Raising a lower bound a few operators at a time: one C–O σ bond and two lone pairs of methanediol with its C–O3 bond stretched to 2.40 Å

Methanediol (CH₄O₂, SMILES OCO, with its heavy atoms numbered from the left), with its C–O3 bond stretched from 1.39 to 2.40 Å. We keep 6 electrons in 4 localized RHF/6-31G orbitals, and freeze the other 20. Filled in the mean field: 1 = σ(C–O3), 2 = sp(O3), 3 = p(O3). Empty: 4 = σ*(C–O3).

Let a_p and b_p remove an up and a down electron from orbital p, and E_pq = a_p†a_q + b_p†b_q. Then H = Σ h_pq E_pq + ½ Σ (pq|rs) (E_pq E_rs − δ_qr E_ps) is defined by these rounded integrals, with h_pq = h_qp and (pq|rs) = (qp|rs) = (rs|pq). Any others are set to zero. That can drop small repulsion integrals. With that and the rounding, this H is only a model of the active space. Energies are in millihartree.
h11 = −3068, h22 = −4078, h33 = −3573, h44 = −2061, h12 = −162, h13 = −1, h14 = 836, h24 = 38, h34 = −12
(11|11) = 549, (11|22) = 557, (11|33) = 546, (11|44) = 434, (22|22) = 871, (22|33) = 724, (22|44) = 378, (33|33) = 761, (33|44) = 369, (44|44) = 502
(12|12) = 70, (13|13) = 30, (14|14) = 157, (23|23) = 119, (24|24) = 35, (34|34) = 12
(11|12) = 40, (11|14) = −106, (11|24) = −25, (11|34) = 2, (22|12) = −14, (22|14) = −205, (22|24) = 9, (22|34) = 3, (33|12) = 11, (33|14) = −193, (33|24) = −4, (33|34) = 3, (44|12) = 22, (44|14) = 43, (44|24) = −21
(12|14) = −4, (12|24) = −48, (13|23) = 18, (13|34) = −18, (14|24) = −2, (14|34) = −2, (23|34) = −7

E₀ is the lowest energy of this finite-basis H for 6 electrons with total spin 0. ⟨H⟩ is linear in the moments γ_pq = ⟨E_pq⟩ and Γ(pq|rs) = ⟨E_pq E_rs⟩ − δ_qr γ_ps, the spin-free one- and two-electron reduced density matrices (RDMs). As H is real, we can take the state to be real, with γ_pq = γ_qp and Γ(pq|rs) = Γ(rs|pq) = Γ(qp|sr). Minimizing ⟨H⟩ over all values of the moments that meet a chosen set of necessary conditions is a semidefinite program, and gives a lower bound (the variational 2-RDM method, or bootstrap).

Our operators are the excitations E_pq, the triplet excitations M_pq = √6 b_p†a_q, the singlet pairs S_pq = b_q a_p + b_p a_q, the triplet pairs T_pq = √6 a_q a_p, the hole pairs S† and T†, and c_p = √2 a_p and c†. The square roots only clear fractions. Averaging a state over all directions of its spin leaves γ and Γ unchanged, so we always do so, for trial states too. Then γ and Γ determine the averages of our operators' products. Normal ordering gives
⟨E_pq†E_rs⟩ = δ_pr γ_qs + Γ(qp|rs)
⟨M_pq†M_rs⟩ = 3δ_pr γ_qs − Γ(qp|rs) − 2Γ(qs|rp)
⟨S_pq†S_rs⟩ = Γ(pr|qs) + Γ(ps|qr)
⟨T_pq†T_rs⟩ = Γ(pr|qs) − Γ(ps|qr)
For holes, add 2δ_pq w_rs + 2δ_rs w_pq − δ_ps w_rq − δ_rq w_ps to each Γ(pq|rs), where w = δ − γ.

The N-representability conditions that we impose are:
- Sum rules, two for the number of electrons and one for the total spin: R = Σ γ_pp − 6, R_pq = Σ_r Γ(pq|rr) − 5γ_pq and V_pq = Σ_r Γ(pr|rq) + γ_pq are zero.
- Box bounds: 0 ≤ γ_pp ≤ 2, 0 ≤ Γ(pp|qq) ≤ 4, and any other γ is within ±1 and Γ within ±2.
- ⟨A†A⟩ ≥ 0 for each single operator A above.
- The square O†O has ⟨O†O⟩ ≥ 0 for every real combination O of the operators in a chosen basis, so that their moment matrix ⟨A†B⟩ is positive semidefinite. It has a block for each type of operator, and the constant 1 counts as type E. Complete blocks give the P (S, T), Q (S†, T†) and G (E, M) conditions. With only two holes, Q alone would already be exact.

This H is small enough to diagonalize, so we do that first. To make a trial state, we take the main kets of the exact lowest state, and optimize and round their amplitudes. This trial state, which we don't normalize, gives an upper bound. In its kets, pq creates the singlet pair a_p†b_q† + a_q†b_p†, and pp creates a_p†b_p†.
ψ = 50|11 22 33⟩ − 14|22 33 44⟩ + 5|14 22 33⟩ − 2|11 24 33⟩ − 2|12 33 44⟩
Its energy is U ≈ −12431.840, and its correlation energy, counted from its first ket, is 45. The orbitals hold 1.84, 1.99, 2.00 and 0.17 electrons. By the gap we mean U minus the lower bound, and by a gain or loss a rise or fall of the lower bound. We also solve with complete blocks beforehand, and use that bound and E₀ to judge our progress and decide when to stop.

We start with an empty basis. The bound is then −15894.

At each step we look for single operators or small groups that would rule out the current minimizer, and shortlist them, mainly by cheap estimates that use ψ. We try each candidate by solving again, and keep the one that raises the bound most per operator. Those that we show or work through are picked afterwards: the winner, and a sample that favours large gains and violations. Choices are made before rounding, and ties or very near ties are broken arbitrarily. Gains, losses and computed bounds follow from the rounded gaps, so a very small gain or loss shows as zero. Moments, matrix entries, weights and other diagnostics are each rounded from unrounded values, so they can disagree in the last digits, or show as zero when small. Numbers are computed in floating point unless they are called proved. Proved bounds are rounded outwards, and the windows between them come from the printed numbers, as do percentages. By the minimizer we mean the optimal moments, taken near their analytic centre if they aren't unique.

The dual solution is a certificate: it writes ⟨H⟩ as the bound plus nonnegative terms, such as weighted squares. A term's slack is its value in ψ, so the slacks add up to the gap and show where the bound, or ψ, falls short. In a tight certificate, an operator's square can therefore have a large weight only if the operator nearly annihilates ψ. A certificate's split into squares isn't unique, so squares that we quote in different places can come from different splits.

Step 1. The gap is 3462. We try 22 candidates, and show 12.
(a) The minimizer has Γ(11|12) = −2 (0.01 in ψ; coefficient 80 in ⟨H⟩, counting every term with this moment) and Γ(11|14) = −2 (0.18 in ψ; coefficient −212 in ⟨H⟩). For A = M11, B = M12 and C = M41,
⟨A†A⟩ = 3γ11 − 3Γ(11|11) = 0
⟨A†B⟩ = 3γ12 − 3Γ(11|12) = 8.40, ⟨B†B⟩ = 3γ22 − 2Γ(11|22) − Γ(12|21) = 0
⟨A†C⟩ = −3Γ(11|14) = 6, ⟨B†C⟩ = −3Γ(12|14) = −6, ⟨C†C⟩ = 3γ11 − 2Γ(11|44) − Γ(14|41) = 6
So O = A − B − 0.7C has ⟨O†O⟩ = −31, against 3.9 in ψ.
Adding M11, M12 and M41 would constrain Γ(11|14), Γ(11|12) and Γ(12|14), whose box-bound terms have slack 129 + 40 + 16 = 185. They gain 414.
(b) The minimizer has Γ(14|44) = −2 (−0.05 in ψ; coefficient 86 in ⟨H⟩), γ44 = 0, Γ(14|41) = 0 and Γ(44|44) = 0. For O = E14 + E44,
⟨O†O⟩ = [γ44 + Γ(14|41)] + [γ44 + Γ(44|44)] + 2Γ(14|44) = 0.00 + 0.00 − 4.00 = −4.00, against 0.39 in ψ.
Adding E14 and E44 would constrain Γ(14|44), whose box-bound term has slack 696. They gain 457.
(c) The minimizer has Γ(11|44) = 0. For O = M14 − M44,
⟨O†O⟩ = [3γ44 − 2Γ(11|44) − Γ(14|41)] + [3γ44 − 3Γ(44|44)] + 6Γ(14|44) = 0.00 + 0.00 − 12.00 = −12.00, against 0.2 in ψ.
Adding M14 and M44 would constrain Γ(14|44), whose box-bound term has slack 696. They gain 927.
Gains from other candidates: M11 and M12 → 100; M11, M14 and M21 → 490; M12 and M42 → 257; M21 and M24 → 384; M41 and M44 → 499; S14 and S44 → 927; S12† and S24† → 497; S13† and S34† → 366; S14† and S44† → 607.
We keep M14 and M44.

Step 2. The gap is 2535. We try 22 candidates.
Terms with most slack, taking at most one from each block: 166(2 + Γ(11|14)) has 361; 119(2 + Γ(23|23)) has 238.
The off-diagonal moments that lower the minimizer's energy most, relative to ψ, are Γ(14|22) = 2 (0.26 in ψ; coefficient −410 in ⟨H⟩), Γ(14|33) = 2 (0.25 in ψ; coefficient −386 in ⟨H⟩), γ12 = 0.80 (0.03 in ψ; coefficient −324 in ⟨H⟩) and Γ(23|23) = −2 (0.00 in ψ; coefficient 119 in ⟨H⟩).
As a check, we then solve for each operator not yet in block M, with these gains: M11 → 485; M12 → 38; M13 → 6; M21 → 62; M22 → 257; M23 → 0; M24 → 92; M31 → 5; M32 → 0; M33 → 64; M34 → 10; M41 → 219; M42 → 35; M43 → 16.
The best of these is also the best of our candidates. We keep M11, which flips the spin in σ(C–O3). The sum M11 + M44 is √6 times the spin-lowering operator of σ(C–O3) and σ*(C–O3) together, whose spins largely cancel: its square averages to 0.017 in ψ, against 0.063 for M11 alone. The new certificate has M11 in the square of M14 − 0.86 M11 − 0.76 M44, with weight 42.

Step 3. The gap is 2050. We try 22 candidates, and show 11.
(a) The minimizer has Γ(11|12) = −2 (0.01 in ψ; coefficient 80 in ⟨H⟩) and Γ(12|42) = 2 (0.00 in ψ; coefficient −96 in ⟨H⟩). For A = M12, B = M11 and C = M24,
⟨A†A⟩ = 3γ22 − 2Γ(11|22) − Γ(12|21) = 1.36
⟨A†B⟩ = 3γ12 − 3Γ(11|12) = 8.40, ⟨B†B⟩ = 3γ11 − 3Γ(11|11) = 0
⟨A†C⟩ = −3Γ(12|42) = −6, ⟨B†C⟩ = −Γ(11|24) − 2Γ(12|41) = 2, ⟨C†C⟩ = 3γ44 − 2Γ(22|44) − Γ(24|42) = 0
So O = A − 0.9B + 0.7C has ⟨O†O⟩ = −25, against 0.4 in ψ.
Adding M12 and M24 would constrain Γ(12|42), Γ(11|24), Γ(11|12), Γ(12|44) and 2 more, whose box-bound terms have slack 192 + 70 + 40 + 39 + 33 = 374. They gain 526, and separately they gain 210 and 140.
(b) The minimizer has Γ(12|42) = 2 (0.00 in ψ; coefficient −96 in ⟨H⟩), γ22 = 2, γ44 = 1.23, Γ(12|21) = −1.55 and Γ(24|42) = −1.23. For O = E24 − 0.9 E12,
⟨O†O⟩ = [γ44 + Γ(24|42)] + 0.81[γ22 + Γ(12|21)] − 1.8Γ(12|42) = 0.00 + 0.36 − 3.60 = −3.24, against 0.14 in ψ.
Adding E12 and E24 would constrain Γ(12|42), whose box-bound term has slack 192. They gain 187.
(c) The minimizer has Γ(14|14) = −2 (−0.51 in ψ; coefficient 157 in ⟨H⟩), Γ(11|44) = 1.55 (0.03 in ψ), γ11 = 1.55 and Γ(14|41) = −0.77. For O = M14 − 0.9 M41,
⟨O†O⟩ = [3γ44 − 2Γ(11|44) − Γ(14|41)] + 0.81[3γ11 − 2Γ(11|44) − Γ(14|41)] + 5.4Γ(14|14) = 1.36 + 1.88 − 10.80 = −7.56, against 2.1 in ψ.
Adding M41 would constrain Γ(14|14), whose box-bound term has slack 234. It gains 226.
Gains from other candidates: E12, E21 and E24 → 439; M12 → 210; M21 → 97; M21 and M24 → 290; M21, M24 and M42 → 548; M33 → 161; M43 → 19; S22† and S33† → 238.
We keep M12 and M24.

Step 4. The gap is 1524. We try 22 candidates, and show 14.
Terms with most slack: 119(2 + Γ(23|23)) has 238; 157(2 + Γ(14|14)) has 234; 95(2 + Γ(13|32)) has 188.
(a) The minimizer has Γ(12|24) = 2 (−0.12 in ψ; coefficient −96 in ⟨H⟩), Γ(14|22) = 2 (0.26 in ψ; coefficient −410 in ⟨H⟩), Γ(11|44) = 1.61 (0.03 in ψ), γ22 = 1.99, γ44 = 1.20, Γ(14|41) = −0.81 and Γ(22|22) = 1.99. For O = M22 + 0.9 M14,
⟨O†O⟩ = [3γ22 − 3Γ(22|22)] + 0.81[3γ44 − 2Γ(11|44) − Γ(14|41)] − 1.8[2Γ(12|24) + Γ(14|22)] = 0.00 + 0.96 − 10.80 = −9.84, against 0.4 in ψ.
Adding M22 would constrain Γ(12|24), Γ(22|24) and Γ(14|22), whose box-bound terms have slack 115 + 52 + 42 = 209. It gains 272.
(b) The minimizer has Γ(23|34) = 1.62 (0.07 in ψ; coefficient −14 in ⟨H⟩), Γ(22|44) = 2.39 (0.33 in ψ), Γ(24|33) = 2 (−0.13 in ψ; coefficient −8 in ⟨H⟩), γ33 = 1.20, Γ(24|42) = −1.19 and Γ(33|33) = 0.40. For O = M24 + 0.8 M33,
⟨O†O⟩ = [3γ44 − 2Γ(22|44) − Γ(24|42)] + 0.64[3γ33 − 3Γ(33|33)] − 1.6[2Γ(23|34) + Γ(24|33)] = 0.01 + 1.54 − 8.38 = −6.83, against 0.01 in ψ.
Adding M33 would constrain Γ(13|32), Γ(24|33), Γ(12|33) and Γ(13|34), whose box-bound terms have slack 188 + 28 + 18 + 11 = 245. It gains 272.
Gains from other candidates: E13 and E23 → 185; E23 and E32 → 227; M13, M23 and M34 → 125; M21 → 260; M31 → 1; M32 → 0; M41 → 247; M42 → 132; S11 and S44 → 176; S11† and S44† → 247; S12† and S24† → 109; S22† and S33† → 238.
We keep M22, which flips the spin in sp(O3).

Step 5. The gap is 1252. We try 22 candidates, and show 9.
(a) The minimizer has Γ(14|34) = 2 (0.00 in ψ; coefficient −4 in ⟨H⟩) and Γ(33|44) = 1.97 (0.34 in ψ). For A = M43 and B = M14,
⟨A†A⟩ = 3γ33 − 2Γ(33|44) − Γ(34|43) = 0
⟨A†B⟩ = −3Γ(14|34) = −6, ⟨B†B⟩ = 3γ44 − 2Γ(11|44) − Γ(14|41) = 1.94
So O = A + 0.9B has ⟨O†O⟩ = −9.2, against 5.8 in ψ.
Adding M43 would constrain Γ(34|44), Γ(14|34), Γ(22|34) and Γ(11|34), whose box-bound terms have slack 10 + 8 + 2 + 2 = 22. It gains 20. The new minimizer satisfies this square mainly by moving Γ(14|34) from 2 to 0.07.
(b) The minimizer has Γ(13|22) = 2 (0.00 in ψ; coefficient 0 in ⟨H⟩) and Γ(14|42) = 1.34 (−0.03 in ψ; coefficient −4 in ⟨H⟩). For A = M12, B = M32 and C = M44,
⟨A†A⟩ = 3γ22 − 2Γ(11|22) − Γ(12|21) = 1.94
⟨A†B⟩ = −Γ(12|23) − 2Γ(13|22) = −2, ⟨B†B⟩ = 3γ22 − 2Γ(22|33) − Γ(23|32) = 2.03
⟨A†C⟩ = −Γ(12|44) − 2Γ(14|42) = −1.98, ⟨B†C⟩ = −Γ(23|44) − 2Γ(24|43) = 0, ⟨C†C⟩ = 3γ44 − 3Γ(44|44) = 2.03
So O = A + 0.7B + 0.7C has ⟨O†O⟩ = −1.6, against 0.54 in ψ.
Adding M32 gains 0.
(c) The minimizer has Γ(12|12) = −2 (0.00 in ψ; coefficient 70 in ⟨H⟩). For A = M21 and B = M12,
⟨A†A⟩ = 3γ11 − 2Γ(11|22) − Γ(12|21) = 0
⟨A†B⟩ = −3Γ(12|12) = 6, ⟨B†B⟩ = 3γ22 − 2Γ(11|22) − Γ(12|21) = 1.94
So O = A − 0.9B has ⟨O†O⟩ = −9.2, against 0.40 in ψ.
Adding M21 would constrain Γ(12|12), Γ(12|14) and Γ(14|22), whose box-bound terms have slack 140 + 16 + 7 = 163. It gains 308.
Gains from other candidates: E23 and E32 → 232; M31 → 2; M41 → 230; M42 → 84; S11 and S44 → 166; S22† and S33† → 238.
We keep M21, which moves an electron from σ(C–O3) to sp(O3) and flips its spin. Since M21 puts an electron into the nearly full sp(O3), it nearly annihilates ψ, and its square averages to only 0.0087 there. The new certificate has M21 in the square of M21 + 0.34 M11 + 0.26 M44 − 0.1 M12 + …, with weight 119, and its cross terms with M21 supply all of the coefficient 70 of Γ(12|12) in ⟨H⟩.

Step 6. The gap is 944. We try 22 candidates.
Off the diagonal, the energy is lowered most by γ14 = −0.04 (0.13 in ψ; coefficient 1672 in ⟨H⟩), Γ(23|23) = −2 (0.00 in ψ; coefficient 119 in ⟨H⟩), Γ(14|14) = −2 (−0.51 in ψ; coefficient 157 in ⟨H⟩) and Γ(14|41) = −0.69 (0.01 in ψ; coefficient 157 in ⟨H⟩).
As a check, we then solve for each operator not yet in block M, with these gains: M13 → 2; M23 → 2; M31 → 2; M32 → 0; M33 → 0; M34 → 13; M41 → 222; M42 → 79; M43 → 18.
The best of these is also the best of our candidates. We keep M41, which moves an electron from σ(C–O3) to σ*(C–O3) and flips its spin. The new certificate has M41 in the square of M14 − 0.96 M41 + 0.1 M22 + 0.06 M12 + …, with weight 27, and its cross terms with M41 supply all of the coefficient 157 of Γ(14|14) in ⟨H⟩.

Step 7. The gap is 722. We try 22 candidates, and show 9.
Terms with most slack: 119(2 + Γ(23|23)) has 238; the square of M11 − 0.95 M41 + 0.89 M44 + 0.32 M24 + … with weight 18 has 104.
(a) The minimizer has Γ(34|44) = 2 (0.00 in ψ; coefficient 0 in ⟨H⟩), Γ(33|44) = 2.09 (0.34 in ψ), γ33 = 1.40, γ34 = 0, γ44 = 1.35, Γ(34|43) = −0.16 and Γ(44|44) = 0.70. For O = M43 + 0.9 M44,
⟨O†O⟩ = [3γ33 − 2Γ(33|44) − Γ(34|43)] + 0.81[3γ44 − 3Γ(44|44)] + 1.8[3γ34 − 3Γ(34|44)] = 0.18 + 1.58 − 10.80 = −9.04, against 5.5 in ψ.
Adding M43 would constrain Γ(34|44), Γ(14|34), Γ(14|43), Γ(22|34) and Γ(11|34), whose box-bound terms have slack 10 + 8 + 7 + 2 + 2 = 29. It gains 19. The new minimizer satisfies this square mainly by moving Γ(34|44) from 2 to 0.63.
(b) The minimizer has Γ(24|24) = −2 (0.00 in ψ; coefficient 35 in ⟨H⟩), Γ(22|44) = 2.59 (0.33 in ψ), γ22 = 1.91 and Γ(24|42) = −1.20. For O = M24 − 0.9 M42,
⟨O†O⟩ = [3γ44 − 2Γ(22|44) − Γ(24|42)] + 0.81[3γ22 − 2Γ(22|44) − Γ(24|42)] + 5.4Γ(24|24) = 0.07 + 1.42 − 10.80 = −9.31, against 4.5 in ψ.
Adding M42 would constrain Γ(24|24), whose box-bound term has slack 70. It gains 74.
(c) The minimizer has Γ(23|23) = −2 (0.00 in ψ; coefficient 119 in ⟨H⟩), Γ(33|33) = 0.80 (2.00 in ψ) and Γ(22|22) = 1.83. For O = S22† + S33†,
⟨O†O⟩ = [4 − 4γ22 + 2Γ(22|22)] + [4 − 4γ33 + 2Γ(33|33)] + 4Γ(23|23) = 0.02 + 0.00 − 8.00 = −7.98, against 0 in ψ.
Adding S22† and S33† would constrain Γ(23|23), whose box-bound term has slack 238. They gain 238.
Gains from other candidates: E23 and E31 → 64; E23, E31 and E32 → 291; E23 and E32 → 208; M13 → 2; M34 → 20; S22†, S33† and S44† → 332.
We keep S22† and S33†. Since S22† puts an electron into the nearly full sp(O3), it nearly annihilates ψ, and its square averages to about 0 there. The new certificate has S22† in the square of S22† + 0.36 S33†, with weight 82, and its cross terms with S22† supply all of the coefficient 119 of Γ(23|23) in ⟨H⟩.

Step 8. The gap is 484. We try 24 candidates, and show 10.
(a) The minimizer has Γ(13|43) = 2 (0.00 in ψ; coefficient −36 in ⟨H⟩) and Γ(34|44) = 2 (0.00 in ψ; coefficient 0 in ⟨H⟩). For A = M43, B = M31 and C = M44,
⟨A†A⟩ = 3γ33 − 2Γ(33|44) − Γ(34|43) = 0.18
⟨A†B⟩ = −3Γ(13|43) = −6, ⟨B†B⟩ = 3γ11 − 2Γ(11|33) − Γ(13|31) = 1.77
⟨A†C⟩ = 3γ34 − 3Γ(34|44) = −6, ⟨B†C⟩ = −Γ(13|44) − 2Γ(14|43) = −6, ⟨C†C⟩ = 3γ44 − 3Γ(44|44) = 1.95
So O = A + 0.9B + 0.9C has ⟨O†O⟩ = −28, against 5.5 in ψ.
Adding M31 and M43 would constrain Γ(13|43), Γ(34|44), Γ(14|34), Γ(14|43) and 5 more, whose box-bound terms have slack 72 + 10 + 8 + 7 + 6 = 103. They gain 91, and separately they gain 2 and 19.
(b) The minimizer has Γ(24|24) = −2 (0.00 in ψ; coefficient 35 in ⟨H⟩), γ44 = 1.35 (0.17 in ψ), γ22 = 1.91, Γ(22|22) = 1.83 and Γ(44|44) = 0.70. For O = S22† + S44†,
⟨O†O⟩ = [4 − 4γ22 + 2Γ(22|22)] + [4 − 4γ44 + 2Γ(44|44)] + 4Γ(24|24) = 0.02 + 0.00 − 8.00 = −7.98, against 3.6 in ψ.
Adding S44† would constrain Γ(24|24) and Γ(34|34), whose box-bound terms have slack 70 + 24 = 94. It gains 94.
(c) The minimizer has Γ(13|23) = −2 (0.00 in ψ; coefficient 36 in ⟨H⟩), γ11 = 1.34, γ33 = 1.40, Γ(13|31) = −0.73 and Γ(23|32) = −1.31. For O = E23 + 0.9 E31,
⟨O†O⟩ = [γ33 + Γ(23|32)] + 0.81[γ11 + Γ(13|31)] + 1.8Γ(13|23) = 0.09 + 0.49 − 3.60 = −3.02, against 0.01 in ψ.
Adding E23 and E31 would constrain Γ(13|23), whose box-bound term has slack 72. They gain 64.
Gains from other candidates: E13 and E34 → 40; M13 and M34 → 94; M34 → 20; M42 → 74; M43 → 19; S14 and S33 → 53; S14† → 80.
We keep S44†, which puts a singlet pair into σ*(C–O3). The new certificate has S44† in the square of S22† + 0.34 S33† + 0.32 S44†, with weight 28, and its cross terms with S44† supply all of the coefficient 35 of Γ(24|24) in ⟨H⟩.

Step 9. The gap is 390. We try 24 candidates, and show 12.
Slack in each block or other part of the certificate, leaving out any that rounds to zero: box bounds 266, single operators 7, M 107, S† 10.
(a) The minimizer has Γ(13|43) = 2 (0.00 in ψ; coefficient −36 in ⟨H⟩) and Γ(34|44) = 2 (0.00 in ψ; coefficient 0 in ⟨H⟩). For A = M43, B = M31 and C = M44,
⟨A†A⟩ = 3γ33 − 2Γ(33|44) − Γ(34|43) = 0.18
⟨A†B⟩ = −3Γ(13|43) = −6, ⟨B†B⟩ = 3γ11 − 2Γ(11|33) − Γ(13|31) = 1.77
⟨A†C⟩ = 3γ34 − 3Γ(34|44) = −6, ⟨B†C⟩ = −Γ(13|44) − 2Γ(14|43) = −6, ⟨C†C⟩ = 3γ44 − 3Γ(44|44) = 1.95
So O = A + 0.9B + 0.9C has ⟨O†O⟩ = −28, against 5.5 in ψ.
Adding M31 and M43 would constrain Γ(13|43), Γ(34|44), Γ(14|34), Γ(14|43) and 5 more, whose box-bound terms have slack 72 + 10 + 8 + 7 + 6 = 103. They gain 91, and separately they gain 2 and 19.
(b) The minimizer has Γ(13|43) = 2 (0.00 in ψ; coefficient −36 in ⟨H⟩), Γ(33|33) = 0.80 (2.00 in ψ), γ11 = 1.34, γ33 = 1.40, γ44 = 1.35, Γ(11|44) = 1.38 and Γ(14|41) = −0.69. For O = S14† − S33†,
⟨O†O⟩ = [2 − γ11 − γ44 + Γ(11|44) + Γ(14|41)] + [4 − 4γ33 + 2Γ(33|33)] − 4Γ(13|43) = 0.00 + 0.00 − 8.00 = −8.00, against 0.04 in ψ.
Adding S14† would constrain Γ(13|43), whose box-bound term has slack 72. It gains 151.
(c) The minimizer has γ44 = 1.35 (0.17 in ψ). For A = T14† and B = T24†,
⟨A†A⟩ = 6 − 3γ11 − 3γ44 + Γ(11|44) − Γ(14|41) = 0
⟨A†B⟩ = −3γ12 + Γ(12|44) − Γ(14|42) = −1.28, ⟨B†B⟩ = 6 − 3γ22 − 3γ44 + Γ(22|44) − Γ(24|42) = 0
So O = A + B has ⟨O†O⟩ = −2.6, against 0 in ψ.
Adding T14† and T24† gains 38.
Gains from other candidates: E23 and E31 → 64; M32 → 0; M34 → 20; M43 → 19; S14 and S33 → 53; S11† → 102; S12† → 75; S13† → 8; S34† → 12.
We keep S14†, which puts a singlet pair into σ(C–O3) and σ*(C–O3).

Step 10. The gap is 238.6. We try 24 candidates, and show 7.
Slack by part: box bounds 193, M 27, S† 19.
(a) The minimizer has Γ(13|23) = −2 (0.00 in ψ; coefficient 36 in ⟨H⟩). For A = S12† and B = S33†,
⟨A†A⟩ = 2 − γ11 − γ22 + Γ(11|22) + Γ(12|21) = 0.00
⟨A†B⟩ = 2Γ(13|23) = −4, ⟨B†B⟩ = 4 − 4γ33 + 2Γ(33|33) = 0.00
So O = A + B has ⟨O†O⟩ = −8.0, against 0.01 in ψ.
Adding S12† would constrain Γ(13|23), whose box-bound term has slack 72. It gains 76.8.
(b) The minimizer has Γ(13|23) = −2 (0.00 in ψ; coefficient 36 in ⟨H⟩), γ11 = 1.49, γ33 = 1.75, Γ(13|31) = −1.24 and Γ(23|32) = −1.69. For O = E23 + E31,
⟨O†O⟩ = [γ33 + Γ(23|32)] + [γ11 + Γ(13|31)] + 2Γ(13|23) = 0.06 + 0.25 − 4.00 = −3.69, against 0.01 in ψ.
Adding E23 and E31 would constrain Γ(13|23), whose box-bound term has slack 72. They gain 67.3.
Gains from other candidates: M34 → 20.8; M43 → 14.5; S12 and S33 → 34.1; S13, S34 and S44 → 13.8; T13† and T23† → 26.0.
We keep S12†, which puts a singlet pair into σ(C–O3) and sp(O3). The new certificate has S12† in the square of S12† − 0.41 S14† + 0.4 S22† + 0.14 S33† + …, with weight 65, and its cross terms with S12† supply all of the coefficient 36 of Γ(13|23) in ⟨H⟩.

Step 11. The gap is 161.8. We try 22 candidates, and show 10.
Terms with most slack: 30(2 + Γ(13|13)) has 60; 14(2 − Γ(23|43)) has 28; the square of M22 − 0.72 M11 + 0.47 M12 + 0.19 M41 + … with weight 53 has 22.
(a) The minimizer has Γ(13|13) = −2 (0.00 in ψ; coefficient 30 in ⟨H⟩), γ11 = 1.51, γ33 = 1.73 and Γ(13|31) = −1.24. For O = E31 + 0.9 E13,
⟨O†O⟩ = [γ11 + Γ(13|31)] + 0.81[γ33 + Γ(13|31)] + 1.8Γ(13|13) = 0.27 + 0.40 − 3.60 = −2.93, against 0.13 in ψ.
Adding E13 and E31 would constrain Γ(13|13), whose box-bound term has slack 60. They gain 48.7.
(b) The minimizer has Γ(34|44) = 2 (0.00 in ψ; coefficient 0 in ⟨H⟩), Γ(33|44) = 1.35, Γ(34|43) = −0.27 and Γ(44|44) = 0.44. For O = S34 − S44,
⟨O†O⟩ = [Γ(33|44) + Γ(34|43)] + 2Γ(44|44) − 4Γ(34|44) = 1.08 + 0.88 − 8.00 = −6.04, against 0.46 in ψ.
Adding S34 and S44 would constrain Γ(34|44), whose box-bound term has slack 10. They gain 7.3.
(c) The minimizer has Γ(13|13) = −2 (0.00 in ψ; coefficient 30 in ⟨H⟩). For A = S33† and B = S11†,
⟨A†A⟩ = 4 − 4γ33 + 2Γ(33|33) = 0.00
⟨A†B⟩ = 2Γ(13|13) = −4, ⟨B†B⟩ = 4 − 4γ11 + 2Γ(11|11) = 0.81
So O = A + 0.9B has ⟨O†O⟩ = −6.5, against 0.23 in ψ.
Adding S11† would constrain Γ(13|13), whose box-bound term has slack 60. It gains 86.4.
Gains from other candidates: M33, M34 and M43 → 21.2; M34 → 20.9; M43 → 14.7; S24 and S33 → 17.1; S13† → 8.0; S34† → 11.3; T14† and T24† → 24.2.
We keep S11†, which puts a singlet pair into σ(C–O3). To see why S11† and S44† go together, note that S11†|22 33 44⟩ = S44†|11 22 33⟩. These kets have amplitudes −14 and 50 in ψ, so they cancel in S11† + 0.28 S44†. Its square averages to 0 in ψ, against 0.28 for S11† alone. The new certificate has S11† in the square of S12† + 0.38 S11† + 0.33 S14† + 0.15 S44† + 0.1 S33† + …, with weight 205, and its cross terms with S11† supply all of the coefficient 30 of Γ(13|13) in ⟨H⟩.

Step 12. The gap is 75.4. We try 22 candidates, and show 11.
Terms with most slack: 14(2 − Γ(23|43)) has 28; the square of M11 − 0.74 M24 + 0.59 M44 − 0.36 M14 + … with weight 31 has 11; 4.8(2 − Γ(34|44)) has 10.
(a) The minimizer has Γ(23|43) = 2 (0.00 in ψ; coefficient −14 in ⟨H⟩), γ22 = 1.97, γ33 = 1.71, γ44 = 0.68, Γ(22|44) = 1.32, Γ(24|42) = −0.64 and Γ(33|33) = 1.43. For O = S24† − S33†,
⟨O†O⟩ = [2 − γ22 − γ44 + Γ(22|44) + Γ(24|42)] + [4 − 4γ33 + 2Γ(33|33)] − 4Γ(23|43) = 0.03 + 0.02 − 8.00 = −7.95, against 0.01 in ψ.
Adding S24† would constrain Γ(23|43), whose box-bound term has slack 28. It gains 34.0.
(b) For O = S24 − 0.8 S33,
⟨O†O⟩ = [Γ(22|44) + Γ(24|42)] + 1.28Γ(33|33) − 3.2Γ(23|43) = 0.68 + 1.83 − 6.40 = −3.89, against 2.7 in ψ.
Adding S24 and S33 would constrain Γ(23|43), whose box-bound term has slack 28. They gain 18.2.
Gains from other candidates: E14, E34 and E44 → 13.7; E23 and E34 → 26.3; E32 and E43 → 18.3; M31 → 4.2; M31, M34 and M43 → 45.7; M32 → 0.2; M33, M34 and M43 → 21.0; M34 → 20.9; M43 → 14.8.
We keep S24†, which puts a singlet pair into sp(O3) and σ*(C–O3). The new certificate has S24† in the square of S12† − 0.66 S24† + 0.19 S11† + 0.017 S33† + …, with weight 318, and its cross terms with S24† supply all of the coefficient −14 of Γ(23|43) in ⟨H⟩.

In tables, O combines the new operators, and perhaps some already in the basis, so that its square has a negative average at the minimizer.

Step 13. The gap is 41.4. We try 22 candidates, and show 6.
Terms with most slack: 4.8(2 − Γ(34|44)) has 10; 4.0(2 − Γ(14|34)) has 8; 3.7(2 − Γ(14|43)) has 7.
add | O | ⟨O†O⟩ | in ψ | gain
E14, E34, E44 | E34 − 0.8 E14 − 0.7 E44 | −5.0 | 0.21 | 13.6
M32 | M12 + M32 | −2.1 | 0.48 | 0.1
M34 | M34 + 0.9 M14 | −10 | 0.4 | 20.8
M43 | M14 + 0.8 M43 | −6.6 | 4.0 | 14.8
S34, S44 | S34 − S44 | −6.4 | 0.46 | 7.7
S34† | S33† + 0.9 S34† | −6.7 | 0 | 10.4
We keep M34, which moves an electron from σ*(C–O3) to p(O3) and flips its spin. The new certificate has M34 in the square of M34 + 0.012 M41 + …, with weight 54, and its cross terms with M34 supply all of the coefficient −4 of Γ(14|34) in ⟨H⟩.

Step 14. The gap is 20.56. We try 22 candidates, and show 10.
Terms with most slack: 3.5(2 − Γ(14|43)) has 7; the square of M11 + 0.44 M22 + 0.35 M44 − 0.28 M14 + … with weight 18 has 6.
(a) The minimizer has Γ(11|34) = 2 (0.00 in ψ; coefficient 4 in ⟨H⟩), γ33 = 1.70, γ34 = 0.00, γ44 = 0.65, Γ(11|33) = 2.72, Γ(11|44) = 0.65, Γ(13|31) = −1.36, Γ(13|41) = −1.00 and Γ(14|41) = −0.27. For O = M13 + M14,
⟨O†O⟩ = [3γ33 − 2Γ(11|33) − Γ(13|31)] + [3γ44 − 2Γ(11|44) − Γ(14|41)] + 2[3γ34 − 2Γ(11|34) − Γ(13|41)] = 1.02 + 0.92 − 6.00 = −4.06, against 0.92 in ψ.
Adding M13 would constrain Γ(14|43), Γ(11|34), Γ(12|23) and Γ(13|22), whose box-bound terms have slack 7.0 + 1.0 + 0.7 + 0.7 = 9.4. It gains 6.37.
(b) The minimizer has Γ(14|43) = 2 (0.00 in ψ; coefficient −4 in ⟨H⟩), γ11 = 1.65, Γ(13|44) = −0.98 and Γ(44|44) = 0.32. For O = M31 + M44,
⟨O†O⟩ = [3γ11 − 2Γ(11|33) − Γ(13|31)] + [3γ44 − 3Γ(44|44)] − 2[Γ(13|44) + 2Γ(14|43)] = 0.87 + 0.99 − 6.04 = −4.18, against 0.06 in ψ.
Adding M31 would constrain Γ(14|43), Γ(11|34), Γ(12|23) and Γ(13|22), whose box-bound terms have slack 7.0 + 1.0 + 0.7 + 0.7 = 9.4. It gains 15.80.
Gains from other candidates: E11, E14 and E34 → 6.41; E14 and E34 → 5.33; M23 → 2.32; S23† → 2.05; T14 and T34 → 4.61; T12†, T23† and T24† → 4.85; T13†, T14† and T34† → 4.85; T14† and T34† → 2.33.
We keep M31, which moves an electron from σ(C–O3) to p(O3) and flips its spin.

Step 15. The gap is 4.76. We try 22 candidates, and show 8.
(a) The minimizer has Γ(13|22) = 2 (0.00 in ψ; coefficient 0 in ⟨H⟩), γ11 = 1.83, γ22 = 1.99, Γ(11|11) = 1.81, Γ(11|13) = 0.00, Γ(11|22) = 3.65, Γ(13|31) = −1.83 and Γ(22|22) = 1.99. For O = E31 − 0.7 E22 + 0.5 E11,
⟨O†O⟩ = [γ11 + Γ(13|31)] + 0.49[γ22 + Γ(22|22)] + 0.25[γ11 + Γ(11|11)] − 1.4Γ(13|22) + Γ(11|13) − 0.7Γ(11|22) = 0.00 + 1.95 + 0.91 − 2.80 + 0.00 − 2.56 = −2.50, against 0.30 in ψ.
Adding E11, E22 and E31 would constrain Γ(13|22), whose box-bound term has slack 1.00. They gain 1.00.
(b) The minimizer has Γ(13|22) = 2 (0.00 in ψ; coefficient 0 in ⟨H⟩). For A = M32 and B = M12,
⟨A†A⟩ = 3γ22 − 2Γ(22|33) − Γ(23|32) = 0.00
⟨A†B⟩ = −Γ(12|23) − 2Γ(13|22) = −3.00, ⟨B†B⟩ = 3γ22 − 2Γ(11|22) − Γ(12|21) = 0.50
So O = A + 0.9B has ⟨O†O⟩ = −5.0, against 0.39 in ψ.
Adding M32 would constrain Γ(13|22), whose box-bound term has slack 1.00. It gains 0.99.
(c) The minimizer has Γ(22|34) = −2 (0.00 in ψ; coefficient 6 in ⟨H⟩) and Γ(23|42) = 1.00 (0.00 in ψ; coefficient 0 in ⟨H⟩). For A = T23† and B = T24†,
⟨A†A⟩ = 6 − 3γ22 − 3γ33 + Γ(22|33) − Γ(23|32) = 0
⟨A†B⟩ = −3γ34 + Γ(22|34) − Γ(23|42) = −1.51, ⟨B†B⟩ = 6 − 3γ22 − 3γ44 + Γ(22|44) − Γ(24|42) = 0
So O = A + B has ⟨O†O⟩ = −3.0, against 0 in ψ.
Adding T23† and T24† would constrain Γ(22|34), whose box-bound term has slack 3.00. They gain 2.89.
Gains from other candidates: E11, E22 and E34 → 2.87; M13 → 3.95; M23 → 3.96; S23 and S24 → 1.22; S13† → 3.98.
We keep S13†, which puts a singlet pair into σ(C–O3) and p(O3).

With 18 operators added, the bound is −12432.621 and the gap is 0.781. We stop here, because little is left to gain in this way.

If a square averages to −v at the minimizer, forcing it up to zero should raise the bound by about kv²/2, where k is its stiffness. A new operator often gains more than that, since it allows other squares too. One extra solve gives the stiffness of every square: 1/k = gᵀ(∇²Φ)⁻¹g, where g is the gradient of that average with respect to the independent moments, and Φ = −μ Σ log det is the interior-point solver's barrier, summed over the blocks and scalar inequalities, at the central path's point with μ = gap/200. These estimates can be a poor guide, so we leave them out at steps where box bounds account for much of the gap, and out of a step's table, or its set of worked examples, if that has an estimate far above the gap.

To judge what completing one block would gain, we can add up kv²/2 over the negative eigenvectors that it would have at the last minimizer:
block | lowest eigenvalue | Σ kv²/2 | gain
E | −0.0067 | <0.001 | 0.052
M | −0.010 | <0.001 | 0.071
S | −0.00027 | <0.001 | 0.007
S† | −0.022 | <0.001 | 0.070
T | 0.0035 | 0 | 0.000
T† | −0.013 | <0.001 | 0.052
Completing every block, which gives all of P, Q and G, would leave a gap of 0.710. Adding the T1 and T2 conditions as well, ⟨O†O + OO†⟩ ≥ 0 for every cubic O, would leave 0.710.

For a proof in whole numbers, we take the conditions that we chose, and leave out operators or split blocks wherever that loses little. We then search for whole numbers near their sum-of-squares certificate for 100⟨H⟩, by lattice reduction and simulated annealing, having found nothing good enough for 10⟨H⟩, 20⟨H⟩ or 40⟨H⟩. Each Gram matrix Z below is given by its lower triangle. It is positive semidefinite, since in Gaussian elimination every pivot is positive, and so Σ Z_AB ⟨A†B⟩ ≥ 0.

M21: 10124
M14: −1850 6300
M24: 2219 −269 5480
M44: 2831 −5487 −100 5034
M34: 0 −66 0 100 4934
M11: 4102 1162 −1967 −74 −133 4018
M22: 0 1336 −3108 −694 0 2316 2384
M31: 0 0 0 −3 2872 −103 −136 2058
M41: 433 −1032 44 919 −30 −108 −189 −33 172
Pivots: 10124, 5962, 4991, 26, 4855, 29, 26, 56, 0.03

S12†: 38854
S22†: −2150 22557
S13†: 0 0 12818
S33†: 900 2975 204 11792
S14†: −3201 −2400 −299 −900 7982
S11†: 6703 1750 50 750 2523 7916
S24†: −1359 −3662 0 −350 3393 −2975 4776
S44†: −34 875 −145 300 1540 2377 −650 883
Pivots: 38854, 22438, 12818, 11360, 7396, 5049, 314, 0.02

Single squares, with |O|² = O†O: 32120|S23†|²
Sum rules: −146238 R + 23672 R11 + 2200 R12 − 272 R13 − 27112 R14 + 18054 R22 − 800 R24 + 22226 R33 + 600 R34 + 24542 R44 + 3600 V12 − 544 V13 + 2144 V14 − 12466 V22 − 1400 V24 − 7760 V33 + 13894 V44
Subtract the averages of all these from 100⟨H⟩. For example, these coefficients of 100⟨H⟩ split as follows:
γ14: 167200 = 43032 (M) − 13534 (S†) + 137704 (sum rules) − 2 (remainder)
Γ(11|14): −21200 = −6324 (M) + 10092 (S†) − 24968 (sum rules)
Γ(12|21): 7000 = −19388 (M) + 38854 (S†) − 12466 (sum rules)
Γ(12|24): −9600 = −9026 (M) − 2718 (S†) + 2144 (sum rules)
Γ(13|31): 3000 = −2058 (M) + 12818 (S†) − 7760 (sum rules)
Γ(14|14): 15700 = 6192 (M) + 9508 (S†)
Γ(14|22): −41000 = −11170 (M) − 2718 (S†) − 27112 (sum rules)
Γ(14|33): −38600 = −11488 (M) − 27112 (sum rules)
Γ(23|32): 11900 = 32120 (single squares) − 20226 (sum rules) + 6 (remainder)
The remainder is −1243120 − 2γ12 − 2γ14 − 2γ24 − 66γ33 + 2γ34 − 2Γ(11|13) + 2Γ(13|44) + 6Γ(23|32), which by the box bounds is at least −1243280.
So E₀ ≥ −1243280/100. The computed bound was −12432.621, so this shorter proof gives up 0.179.

With the trial state, we have proved −12432.800 ≤ E₀ ≤ −12431.839, a window of 0.961, or 2.1% of ψ's correlation energy. Our earlier diagonalization gave E₀ ≈ −12432.550, so the lower bound is off by 0.250 and the upper by 0.711.